Building a superpotential for a potential that changes its power, one function at a time

In the continuum in three dimensions, H = −∇² + V(r) (ħ = 1, mass ½), with V(r) = 30(1 + r²)^(3/4). Bound the lowest level E with ℓ = 0 and with ℓ = 1 by factorizing H. Errors are relative to the kinetic energy.

Bounds are rounded outwards (lower ones down, upper ones up). Errors come from the printed numbers, unless stated otherwise; those marked "under" are worst cases, rounded up.

For ℓ = 0 and any φ(r), let A = d/dr − 1/r + φ. On reduced radial functions H = A†A + L, where L = V + φ′ + 2φ/r − φ², so E ≥ inf L (Barta), as A†A ≥ 0. If the solution of Au = 0 has a finite norm and energy, it gives the upper bound ⟨L⟩. Maximizing inf L is a convex problem. Of 32 candidate terms, each step adds the one that does best and can be rounded and proved in interval arithmetic, with near ties going to the shorter formula. A few of the others, picked by rank, are compared with it, using unrounded and uncertified optima. The tables give each step's bounds, L at a few radii, and the time to round and prove the lower bound. Errors are measured from the middle of the node count's interval.

1. Alone, r/√(4 + r²) leaves an error of 3.3%. Using r/(4 + r²) instead would make it 2.6 times as large, and using r e^(−0.25r²) instead would make it 2.8 times as large. With φ = 9.3r/√(4 + r²), L = 30(1 + r²)^(3/4) + 27.9/√(4 + r²) − 86.49r²/(4 + r²) − 9.3r²/(4 + r²)^(3/2) ≥ 43.62, tightest at r ≈ 0.57. Here u = r exp(−9.3√(4 + r²)).
2. Adding r e^(−0.25r²) removes 96% of the error. That gain would be 95% as large with r/(4 + r²), under 1% with e^(−r) and under 1% with a constant. With φ = 14.3r/√(4 + r²) − 2.534r e^(−0.25r²), L = 30(1 + r²)^(3/4) + 42.9/√(4 + r²) − 204.49r²/(4 + r²) − 14.3r²/(4 + r²)^(3/2) − 7.602e^(−0.25r²) + 1.267r²e^(−0.25r²) + 72.4724r²e^(−0.25r²)/√(4 + r²) − 6.421156r²e^(−0.5r²) ≥ 43.8334, tightest at r ≈ 0.53. Here u = r exp(−14.3√(4 + r²) − 5.068e^(−0.25r²)).
3. Adding r/(4 + r²) removes 94% of the error. That gain would be 99% as large with r e^(−r²), under 1% with e^(−r) and under 1% with a constant. With φ = 14.61r/√(4 + r²) − 2.188r e^(−0.25r²) − 2.0138r/(4 + r²), φ′ = 58.44/(4 + r²)^(3/2) + 1.094(r² − 2)e^(−0.25r²) + 2.0138(2 + r)(r − 2)/(4 + r²)² and L ≥ 43.84065, tightest at r ≈ 0 and 0.65.
4. Adding r e^(−4r²) removes 89% of the error. That gain would be 97% as large with r/√(0.25 + r²). With φ = 14.6875r/√(4 + r²) − 2.082r e^(−0.25r²) − 2.60001r/(4 + r²) + 0.00195r e^(−4r²), φ′ = 58.75/(4 + r²)^(3/2) + 1.041(r² − 2)e^(−0.25r²) + 2.60001(2 + r)(r − 2)/(4 + r²)² + 0.00195(1 − 8r²)e^(−4r²) and L ≥ 43.841092, tightest at r ≈ 0.12, 0.58 and 1.0.

A validated node count gives 43.84114721 < E < 43.84114722, with a kinetic energy near 6.76.
step | lower | error | upper | error | L(0.09) | L(0.3) | L(0.51) | L(0.77) | L(1) | time
1 | 43.62 | 3.3% | 43.853 | 0.18% | 43.93 | 43.79 | 43.64 | 43.83 | 44.80 | 10 ms
2 | 43.8334 | 0.11% | 43.8411523 | 0.000075% | 43.8471 | 43.8399 | 43.8335 | 43.8455 | 43.8753 | 40 ms
3 | 43.84065 | 0.0074% | 43.841147233 | under 4×10⁻⁷% | 43.84076 | 43.84128 | 43.84096 | 43.84104 | 43.84272 | 0.1 s
4 | 43.841092 | 0.00082% | 43.841147270 | 8.1×10⁻⁷% | 43.841092 | 43.841096 | 43.841096 | 43.841117 | 43.841095 | 0.2 s

Refitting without one term multiplies the final unrounded error by 3700 (r/√(4 + r²)), 100 (r e^(−0.25r²)), 66 (r/(4 + r²)) and 8.9 (r e^(−4r²)). At step 2 the dual optimum (uncertified), the lowest-energy distribution that these terms can't rule out, puts probabilities 0.986 and 0.014 at r ≈ 0.543 and 1.73. Its ⟨r⟩ ≈ 0.560 and ⟨V⟩ ≈ 37.1 compare with the true 0.531 and 37.1.

For ℓ = 1, L = V + φ′ + 4φ/r − φ².

1. Alone, r/√(4 + r²) leaves an error of 3.2%. Using r/(4 + r²) instead would make it 2.5 times as large, and using r e^(−0.25r²) instead would make it 2.9 times as large. With φ = 9.4r/√(4 + r²), L = 30(1 + r²)^(3/4) + 47/√(4 + r²) − 88.36r²/(4 + r²) − 9.4r²/(4 + r²)^(3/2) ≥ 52.49, tightest at r ≈ 0.76. Here u = r² exp(−9.4√(4 + r²)).
2. Adding r e^(−0.25r²) removes 97% of the error. That gain would be 92% as large with r/(4 + r²). With φ = 14.23r/√(4 + r²) − 2.538r e^(−0.25r²), L = 30(1 + r²)^(3/4) + 71.15/√(4 + r²) − 202.4929r²/(4 + r²) − 14.23r²/(4 + r²)^(3/2) − 12.69e^(−0.25r²) + 1.269r²e^(−0.25r²) + 72.23148r²e^(−0.25r²)/√(4 + r²) − 6.441444r²e^(−0.5r²) ≥ 52.835, tightest at r ≈ 0.70. Here u = r² exp(−14.23√(4 + r²) − 5.076e^(−0.25r²)).
3. Adding r/(4 + r²) removes 95% of the error. That gain would be 99% as large with r e^(−r²). With φ = 14.61r/√(4 + r²) − 2.1466r e^(−0.25r²) − 2.3569r/(4 + r²), φ′ = 58.44/(4 + r²)^(3/2) + 1.0733(r² − 2)e^(−0.25r²) + 2.3569(2 + r)(r − 2)/(4 + r²)² and L ≥ 52.84587, tightest at r ≈ 0, 0.72 and 1.3.

A validated node count gives 52.8464435 < E < 52.8464437, with a kinetic energy near 11.1.
step | lower | error | upper | error | L(0.2) | L(0.47) | L(0.7) | L(0.96) | L(1) | time
1 | 52.49 | 3.2% | 52.867 | 0.19% | 53.36 | 52.86 | 52.51 | 52.81 | 52.96 | 20 ms
2 | 52.835 | 0.10% | 52.8464475 | 0.000035% | 52.876 | 52.848 | 52.835 | 52.853 | 52.858 | 60 ms
3 | 52.84587 | 0.0052% | 52.84644378 | under 3×10⁻⁶% | 52.84645 | 52.84670 | 52.84590 | 52.84680 | 52.84696 | 0.1 s

At step 2 the dual optimum (uncertified), the lowest-energy distribution that these terms can't rule out, puts probabilities 0.97 and 0.03 at r ≈ 0.703 and 1.71. Its ⟨r⟩ ≈ 0.733 and ⟨V⟩ ≈ 41.8 compare with the true 0.714 and 41.8.

These factorizations alone put the excitation energy between 9.00472 and 9.00536.